A moment bootstrap for the Hubbard model on a chain with triangles, pentagons and six sites per cell at n = 4/3

Spin-½ electrons move on an infinite one-dimensional lattice with sites A, B, C, D, E and F in each cell. Each cell's bonds, with the far end's cell offset in brackets, are of four types:
  α: A–B
  β: A–D, A–E, B–D, B–E
  γ: C–D, E–F, D–F(1), E–C(1)
  δ: C–F
Coordination numbers are 3 for A, B, C and F, and 4 for D and E.

  H = −Σ_bonds t T_ij + Σ_sites U d_i,

with T_ij = Σ_σ (c†_iσ c_jσ + h.c.), n_i = n_i↑ + n_i↓ and d_i = n_i↑ n_i↓. Here t = 1 and U = 4. There are n = 4/3 electrons per site, or 8 per cell, and e is the ground-state energy per site. Which families of operators raise the lower bound on e most?

Bounds on e are rounded outwards (lower ones down, upper ones up). Gaps and percentages come from the rounded bounds.

For any operators O_a, the matrix ⟨O_a† O_b⟩ is positive semidefinite. The expectation values (moments) of a ground state averaged over the symmetries of H obey this. So the least energy of all symmetric moments that do, and that have the given density, is a lower bound, which a sum of squares certifies. Sites are named by position, so B1 is site B of cell 1. The equations of motion
  [c↑(A0), H] = 4 n↓(A0) c↑(A0) − [c↑(B0) + c↑(D0) + c↑(E0)],
  [c↑(C1), H] = −[c↑(E0) + c↑(D1) + c↑(F1)] + 4 n↓(C1) c↑(C1),
  [c↑(D0), H] = −[c↑(A0) + c↑(B0) + c↑(C0) + c↑(F1)] + 4 n↓(D0) c↑(D0)
suggest which O to try.

Positive density matrices on single bonds, kept throughout, give e ≥ −0.6156. At that optimum the amplitudes g = ⟨c†_i↑ c_j↑⟩ around site D have Σg² = 4 × 0.3336² ≈ 0.445, above Pauli's limit ⟨n↑⟩(1 − ⟨n↑⟩) = 0.628 × 0.372 ≈ 0.234. Operators are taken from windows: those of radius 0 to 5, counted in bonds, around the sites C0 D0 hold 2, 7, 14, 20, 26 and 32 sites. Taking as O every c_i and c†_i in the largest window gives 0.0768. That optimum has Σg² = 2 × 0.21351² + 2 × 0.22507² ≈ 0.192. The site is empty, spin up, spin down or doubly occupied with probabilities 0.013, 0.385, 0.385 and 0.217, for which Cauchy–Schwarz allows 0.385(√0.013 + √0.217)² ≈ 0.129, so no state has these moments. Adding b_iσ = (2n_i,−σ − 1)c_iσ gives 0.2112. With windows of radius 0, 1, 2, 3 and 5 this bound is −0.6156, 0.1600, 0.2054, 0.2101 and 0.2112.

Upper bounds come from trial states. Uncorrelated sites, filled at random so as to minimize just the on-site terms, have energy 4/3. A Hartree–Fock state (local spins up to 0.33, a net spin of 0.09 per site) gives e ≤ 0.4163. Matrix-product states of bond dimension 16, 40 and 100 give e ≤ 0.3706, 0.3536 and 0.3457. A gap is the distance from a lower bound to 0.3457, relative to the energy 4/3 − 0.3457 ≈ 0.9876 gained over the uncorrelated sites.

Each round now tries every remaining family and keeps the best. One-site operators fill the window of radius 2, and the others that of radius 1, which has 7 bonds. Here a pair i, j is a bond; a triple i, j, k is any three connected sites; l is two bonds from i; ñ_i = n_i − 1; S is the spin. Adjoints and all spin components are included. The 3-site ρ is the density matrix of the sites A0 B0 D0, A0 D0 E0, C0 D0 F0, A0 C0 D0, C0 D0 F1 and D0 E1 F1. A ground state also has ⟨[H, O]⟩ = 0, which is tried for number-conserving O of low degree whose equation needs no new moments. Trials above a size limit were skipped. Each entry is the rise of the rounded lower bound, in percent of the distance 0.1345 from 0.2112 to the upper bound, and 0 stands for anything under 0.05.
family | new moments at first | round 1 | round 2 | round 3 | round 4 | round 5
{n_i, n_i², S_i, c†_i c_j} | 219 | 2.8 | 0 | 0.2 | 0.6 | 0.1
{c_i c_i, c_i c_j} | 75 | 0 | 0 | 0 | 0.1 | 0
ñ_i c_j | 279 | 20.3 | 1.6 | 2.0 | 2.6 | kept
S_i c_j | 301 | 41.9 | kept | kept | kept | kept
c†_i c_j c_j | 280 | 4.2 | 1.3 | 0.6 | 1.7 | not tried
{c†_i b_j, b†_i b_j} | 268 | 2.5 | 0 | 0 | 0 | not tried
S_i b_j | 301 | 18.7 | 3.8 | kept | kept | kept
ñ_i ñ_j c_k | 1015 | 0 | not tried | not tried | not tried | not tried
S_i c_l | 483 | 3.9 | 2.1 | 2.2 | not tried | not tried
3-site ρ | 331 | 6.4 | 2.4 | 2.4 | kept | kept
⟨[H, O]⟩ = 0 | 0 | 1.2 | 0.1 | 0.1 | 0.5 | 0.4
Once 3-site ρ is in, the gain from c†_i c_j c_j grows from 0.6% to 1.7%. Most of what ñ_i c_j offered in round 1 is also supplied by S_i c_j. Most of what S_i b_j offered in round 1 is also supplied by S_i c_j.

In the ladder each row adds to those above it. The last columns are some uncertified means at one optimum. Sums and limits use their unrounded values.
added | moments | largest matrix | seconds for this solve alone | lower bound | gap | d_i on A and B | d_i on D and E | T_ij on α | T_ij on β | T_ij on γ | Σg² | its Cauchy–Schwarz limit
bonds only | 42 | 4 | <0.1 | −0.6156 | 97% | 0.421 | 0.341 | 1.240 | 1.334 | 1.334 | 0.445 | 0.220
c_i | 91 | 32 | <0.1 | 0.0768 | 27% | 0.479 | 0.217 | −0.242 | 0.854 | 0.900 | 0.192 | 0.129
b_i | 209 | 64 | 0.2 | 0.2112 | 14% | 0.308 | 0.333 | 0.408 | 0.668 | 0.790 | 0.134 | 0.174
S_i c_j | 510 | 78 | 0.6 | 0.2676 | 7.9% | 0.285 | 0.375 | 0.555 | 0.603 | 0.807 | 0.127 | 0.192
S_i b_j | 878 | 92 | 1 | 0.2727 | 7.4% | 0.284 | 0.375 | 0.550 | 0.605 | 0.812 | 0.128 | 0.194
3-site ρ | 1120 | 92 | 2 | 0.2759 | 7.1% | 0.296 | 0.372 | 0.526 | 0.605 | 0.827 | 0.131 | 0.196
ñ_i c_j | 1431 | 106 | 3 | 0.2794 | 6.7% | 0.302 | 0.373 | 0.514 | 0.603 | 0.833 | 0.132 | 0.197
⟨[H, O]⟩ = 0 | 1431 | 106 | 3 | 0.2799 | 6.7% | 0.302 | 0.371 | 0.500 | 0.609 | 0.828 | 0.132 | 0.197

From the bound 0.2799 after round 5, leaving out c_i costs 0.1654; b_i costs 0.0625; S_i c_j costs 0.0222; S_i b_j costs 0.0050; 3-site ρ costs 0.0044; ñ_i c_j costs 0.0033; ⟨[H, O]⟩ = 0 costs 0.0005.

The gap 0.0658 of the best bound splits among the terms of H by the difference of their uncertified means:
term | coefficient per site | mean in the bound | in the best trial state | part of the gap
d_i on A and B | 4/3 | 0.3017 | 0.3001 | −0.0021
d_i on C and F | 4/3 | 0.4118 | 0.4146 | 0.0037
d_i on D and E | 4/3 | 0.3708 | 0.3874 | 0.0221
T_ij on α bonds | −1/6 | 0.5000 | 0.5725 | −0.0121
T_ij on β bonds | −2/3 | 0.6093 | 0.5632 | 0.0307
T_ij on γ bonds | −2/3 | 0.8283 | 0.7884 | 0.0266
T_ij on δ bonds | −1/6 | 0.7440 | 0.7637 | −0.0033
These approximate parts add up to 0.0656.

Result: 0.2799 ≤ e ≤ 0.3457, a gap of 6.7%. The best mean-field energy found, 0.4163, is too high by 0.0706 to 0.1364.